Li₂⁵⁺ at a bond length of 4, lowest πu state: from a local energy fitted at a few configurations to a proof

An electron moves around two fixed nuclei on the z axis: A, of charge 3, at z = −2, and B, of charge 3, at z = 2. Its distances are a from A and b from B. E is the lowest level with angular momentum 1 about the z axis. In atomic units, without the constant Coulomb energy between A and B,
  H = −∇²/2 + V, with V = −3/a − 3/b.
A large variational calculation gives E ≈ −1.91956 (computed), and the continuum for this symmetry starts at 0. The task is to prove a lower bound without a basis set.

The configurations are |a − b| ≤ 4 ≤ a + b. Let c = (a² + b² − 16)/(2ab), the cosine of the angle between the directions to A and B. The lowest state is unique and has no nodes beyond those that its symmetry forces, so it is χ times a function of a and b that is symmetric in a and b, where χ = x + iy. As ∇²χ = 0, ∇²(χf) = χΔf, where Δf = ∇²f + 2∇χ·∇f/χ. Then
  |∇a|² = 1, |∇b|² = 1, ∇a·∇b = c, Δa = 4/a, Δb = 4/b.

The local energy of φ = χ exp(−S) is
  W = Hφ/φ = V + ΔS/2 − |∇S|²/2.
For any state ψ of this form, integration by parts gives ⟨ψ|H − W|ψ⟩ = ∫|∇ψ − ψ∇φ/φ|²/2 ≥ 0, so E ≥ inf W (Barta's inequality). Here S must be finite inside the region. It may have cusps, but no kink across a surface, which would add a delta function to W. It is easy to choose the coefficients that maximize the lowest W on a sample of configurations, but that proves nothing, since the optimum tends to push W down wherever it is not sampled. So minimize W numerically to find a counterexample, a simple configuration where W is lower, add it to the sample, and optimize again. The coefficients are rounded one at a time, optimizing the rest again. Rounding can lower W a little. The final bound is a round number just below inf W, and its gap to E comes from the printed numbers. Where W can diverge, the constraint is that its leading coefficient is not negative. Limits are for ε → 0⁺.

Take S = α(a + b) + β ln(5 + ab) + γ(a²/(10 + a²) + b²/(10 + b²)), for which
  ∂S/∂a = α + 2γa/(10 + a²) − 2γa³/(10 + a²)² + βb/(5 + ab),
  ∂S/∂b = α + 2γb/(10 + b²) − 2γb³/(10 + b²)² + βa/(5 + ab),
  ΔS = 4α/a + 4α/b + 10γ/(10 + a²) − 18γa²/(10 + a²)² + 8γa⁴/(10 + a²)³ + 10γ/(10 + b²) − 18γb²/(10 + b²)² + 8γb⁴/(10 + b²)³ + 4βa/(b(5 + ab)) + 4βb/(a(5 + ab)) + 2βc/(5 + ab) − βa²/(5 + ab)² − βb²/(5 + ab)² − 2βabc/(5 + ab)².
The last two terms of S were picked by scanning about 20 simple ones, with constants sized from the variational wave function. That scan already optimized S over all configurations, and proved E ≥ −2.092 with
  S = −0.43(a + b) + 3 ln(5 + ab) + 3.5(a²/(10 + a²) + b²/(10 + b²)).
Here the coefficients are found again from a sample, and the known optimum's gap to E sets how finely to round, and when to stop.

Begin with a sample of typical configurations, drawn at random from the variational wave function and moved to the nearest points of a coarse grid:
  a = 2.75, b = 2.25 (on the side of B): W ≈ −2.424 + 1.616α + 0.3034β + 0.2674γ − (0.8528α + 0.1906β + 0.1606γ)² − (0.02521β + 0.0113γ)²
  a = 3.95, b = 0.45 (on the side of B): W ≈ −7.426 + 4.951α + 2.446β + 0.5118γ − (0.9722α + 0.3156β + 0.1006γ)² − (0.2652β − 0.01749γ)²
  a = 5, b = 3 (on the side of B): W ≈ −1.6 + 1.067α + 0.1917β + 0.1035γ − (1.265α + 0.253β + 0.1567γ)² − (0.03162β + 0.02674γ)²
  a = 3, b = 1 (between A and B, on the side of B): W ≈ −4 + 2.67α + 0.677β + 0.469γ − (0.177β − 0.000648γ)²

Round 1. The best coefficients for the sample are about γ = 1, β = 2.5 and α = 0.102, and the lowest W in it is then −1.763. That is above the computed E, so W must be lower somewhere else.
A counterexample is a = 5, b = 1 (on the axis, on the side of B), where
  W ≈ −3.6 + 2.4α + 0.96β + 0.4007γ − (1.414α + 0.4243β + 0.1746γ)².
With these coefficients that is −2.458. Add it to the sample.

Round 2. The best coefficients for the sample are about γ = 4.5, β = 2.9 and α = −0.53, and the lowest W in it is then −1.891. That is above the computed E, so W must be lower somewhere else.
A counterexample is a = 3.65, b = 0.35 (between A and B, on the side of B), where
  W ≈ −9.3933 + 6.2622α + 3.0556β + 0.53316γ − (0.37172β − 0.046591γ)².
With these coefficients that is −2.206. Add it to the sample.

Round 3. The best coefficients for the sample are about γ = 4.3, β = 3.1 and α = −0.537, and the lowest W in it is then −1.897. That is above the computed E, so W must be lower somewhere else.
A counterexample is a = 4, b = 2 (on the side of B), where
  W ≈ −2.25 + 1.5α + 0.3328β + 0.2343γ − (1.118α + 0.258β + 0.1802γ)² − (0.06662β + 0.03713γ)².
With these coefficients that is −2.100. Add it to the sample.

Round 4. The best coefficients for the sample are about γ = 2.7, β = 3.16 and α = −0.407, and the lowest W in it is then −1.990.
A counterexample is a = 3.5, b = 0.5 (between A and B, on the side of B), where
  W ≈ −6.8571 + 4.5714α + 1.8695β + 0.52313γ − (0.31427β − 0.032679γ)².
With these coefficients that is −2.216. Add it to the sample.

Round 5. The best coefficients for the sample are about γ = 2.4, β = 3.5 and α = −0.417, and the lowest W in it is then −2.008.
A counterexample is a = 4.6, b = 1.4 (on the side of B), where
  W ≈ −2.795 + 1.863α + 0.5604β + 0.3272γ − (1.246α + 0.3268β + 0.181γ)² − (0.09353β + 0.03377γ)².
With these coefficients that is −2.112. Add it to the sample.

Round 6. The best coefficients for the sample are about γ = 4.1, β = 3.3 and α = −0.59, and the lowest W in it is then −2.081.
A counterexample is a = 4.3, b = 1.6 (on the side of B), where
  W ≈ −2.573 + 1.715α + 0.4535β + 0.2949γ − (1.169α + 0.2903β + 0.1805γ)² − (0.09041β + 0.03855γ)².
With these coefficients that is −2.104. Add it to the sample.

Round 7. The best coefficients for the sample are about γ = 3.6, β = 3.1 and α = −0.47, and the lowest W in it is then −2.089.
No configuration is much lower now. With S = −0.47(a + b) + 3.1 ln(5 + ab) + 3.6(a²/(10 + a²) + b²/(10 + b²)), the inequality W ≥ −2.1, with its denominators cleared, was verified rigorously for all configurations by Bernstein subdivision. That proves E ≥ −2.1, which leaves a gap of 0.18 to the computed E. This bound is worse than the −2.092 that the scan had already proved. Without rounding, the lowest W in the sample could reach −2.085 (computed). So no coefficients can give more than about that, and the rest of the gap needs more terms.